The first gap of a non-separable two-dimensional optical lattice, without searching the zone

An atom in the infinite continuum has H = −(∂x² + 0.75∂y²) + V, of period 2π in each coordinate, with

V = −0.8 C₁ − C₂ + 0.4 C₃ − 0.2 C₄
C₁ = cos x
C₂ = cos y
C₃ = cos x cos y
C₄ = cos x cos 2y

All quantities are dimensionless, and Eₙ(k) is the nth Bloch level. Bound Δ = min E₂(k) − max E₁(k).

Bounds are rounded outwards (lower ones down, upper ones up). Percentages and bounds on Δ come from the printed numbers.

First compare with separable potentials. For factors in [−1, 1], a product falls short of 1 by at most the sum of their shortfalls, and is at most the mean of their squares. Both bounds are exact at the origin:

−1 + cos x + cos y ≤ C₃ ≤ 1/2 + (1/4) cos 2x + (1/4) cos 2y
−1 + cos x + cos 2y ≤ C₄ ≤ 1/2 + (1/4) cos 2x + (1/4) cos 4y
V ≥ V₋ = −0.5 − 0.4 cos x − 0.05 cos 2x − 0.6 cos y − 0.05 cos 4y
V ≤ V₊ = 0.4 − cos x + 0.1 cos 2x − cos y − 0.1 cos 2y

Their bands are sums of one-dimensional bands, whose edges are periodic or antiperiodic levels. Leaving out the constants:

axis | V₋: band 1 starts above | V₋: band 2 starts above | V₊: band 1 ends below
x | −0.078 | 0.432 | −0.328
y | −0.197 | 0.415 | −0.459

So E₁ ≤ 0.4 − 0.328 − 0.459 = −0.387 and, exciting along x, E₂ ≥ −0.5 + 0.432 − 0.197 = −0.265. That proves Δ ≥ 0.122.

Next put walls at x, y = ±π. Every Bloch state is allowed by free (Neumann) walls, and every state within hard (Dirichlet) walls obeys any Bloch condition. So at all k, E₂ is at least the second free level N₂, and E₁ at most the first hard level D₁. The box's states separate by parity. Term by term V ≥ −(0.8×1 + 1×1 + 0.4×1 + 0.2×1) = −2.4, and subdividing the cell proves V ≥ v = −1.61.

The factor cosⁿ(x/2) vanishes on the walls, and has ⟨−∂x²⟩ = n²/(8n − 4) and ⟨cos hx⟩ = n!²/[(n − h)!(n + h)!]. The product with n = 2 and 2 has kinetic energy 1/3 + 1/4, and ⟨C₁⟩ = 2/3, ⟨C₂⟩ = 2/3, ⟨C₃⟩ = 4/9 and ⟨C₄⟩ = 1/9. So D₁ ≤ −0.461, which with the bound from V₋ gives Δ ≥ 0.196.

N₂ is the least of the second all-even free level and the other parities' lowest ones. To see how one is bounded, take the lowest that is odd only in x.

function | kinetic energy t | mean square
f₁ = sin(x/2) | 0.25 | 1/2
f₂ = sin(x/2) cos y | 1 | 1/4
f₃ = sin(3x/2) | 2.25 | 1/2
f₄ = sin(3x/2) cos y | 3 | 1/4
f₅ = sin(x/2) cos 2y | 3.25 | 1/4
f₆ = sin(3x/2) cos 2y | 5.25 | 1/4
f₇ = sin(x/2) cos 3y | 7 | 1/4
f₈ = sin(3x/2) cos 3y | 9 | 1/4

C₁f₁ = −(1/2) f₁ + (1/2) f₃
C₂f₁ = f₂
C₃f₁ = −(1/2) f₂ + (1/2) f₄
C₄f₁ = −(1/2) f₅ + (1/2) f₆
Vf₁ = 0.4 f₁ − 1.2 f₂ − 0.4 f₃ + 0.2 f₄ + 0.1 f₅ − 0.1 f₆
C₁f₂ = −(1/2) f₂ + (1/2) f₄
C₂f₂ = (1/2) f₁ + (1/2) f₅
C₃f₂ = −(1/4) f₁ + (1/4) f₃ − (1/4) f₅ + (1/4) f₆
C₄f₂ = −(1/4) f₂ + (1/4) f₄ − (1/4) f₇ + (1/4) f₈
Vf₂ = −0.6 f₁ + 0.45 f₂ + 0.1 f₃ − 0.45 f₄ − 0.6 f₅ + 0.1 f₆ + 0.05 f₇ − 0.05 f₈

Orthogonal to f₁ and f₂, H ≥ t + v ≥ 2.25 − 1.61 = 0.64. So E = −0.05 is a lower bound if the Schur complement of H − E on f₁ and f₂ is nonnegative. Each other function lowers that by at most the product of its couplings over t + v − E, which leaves 1/2 × [[a, b], [b, c]], with
a = 0.7 − 0.16/0.69 − 0.02/1.44 − 0.005/1.69 − 0.005/3.69 ≥ 0.449
c = 0.75 − 0.01/0.69 − 0.10125/1.44 − 0.18/1.69 − 0.005/3.69 − 0.00125/5.44 − 0.00125/7.44 ≥ 0.556
|b| = |−0.6 + 0.04/0.69 + 0.045/1.44 + 0.03/1.69 + 0.005/3.69| ≤ 0.492
As a > 0 and ac ≥ b², this level is at least −0.05. That is above the −0.265 from V₋.

In large bases of sines and cosines, Ritz's method and a Schur complement, with V ≥ −1.61 on the omitted functions, give:

walls | first function | its energy | lowest level | second level
free | 1 | 0 | [−0.597, −0.596] | [0.629, 0.630]
free | sin(y/2) | 0.6875 | [0.207, 0.208] | –
free | sin(x/2) | 0.65 | [0.04396, 0.04397] | –
free | sin(x/2) sin(y/2) | 1.4375 | [1.001, 1.002] | –
hard | cos(x/2) cos(y/2) | −0.3625 | [−0.50289, −0.50288] | –

So N₂ ≥ 0.04396, from the sin(x/2) level, D₁ ≤ −0.50288, and Δ ≥ 0.54684. Conversely, E₂ ≤ 0.04397 at k = (1/2, 0) and E₁ ≥ −0.50289 at (1/2, 1/2), so Δ ≤ 0.54686. Reflected in the walls, a box's states are Bloch states, and here the walls lose nothing within the precision. Smaller bases, with at least one function for each level, fall short of that upper bound on Δ as follows.

kinetic energy up to | free functions | N₂ ≥ | D₁ ≤ | Δ ≥ | relative shortfall | time
1 | 7 | −0.84 | −0.36 | −0.48 | 188% | 8 ms
2.5 | 13 | −0.009 | −0.496 | 0.487 | 11% | 19 ms
5 | 24 | 0.0434 | −0.5022 | 0.5456 | 0.23% | 9 ms
10 | 44 | 0.04396 | −0.50286 | 0.54682 | 0.0073% | 13 ms

Moving one pair of walls to 0 and 2π gives N₂ ≥ −0.524 and D₁ ≤ 0.055 for x; N₂ ≥ −0.578 and D₁ ≤ 0.255 for y. Each of these fails to separate the bands.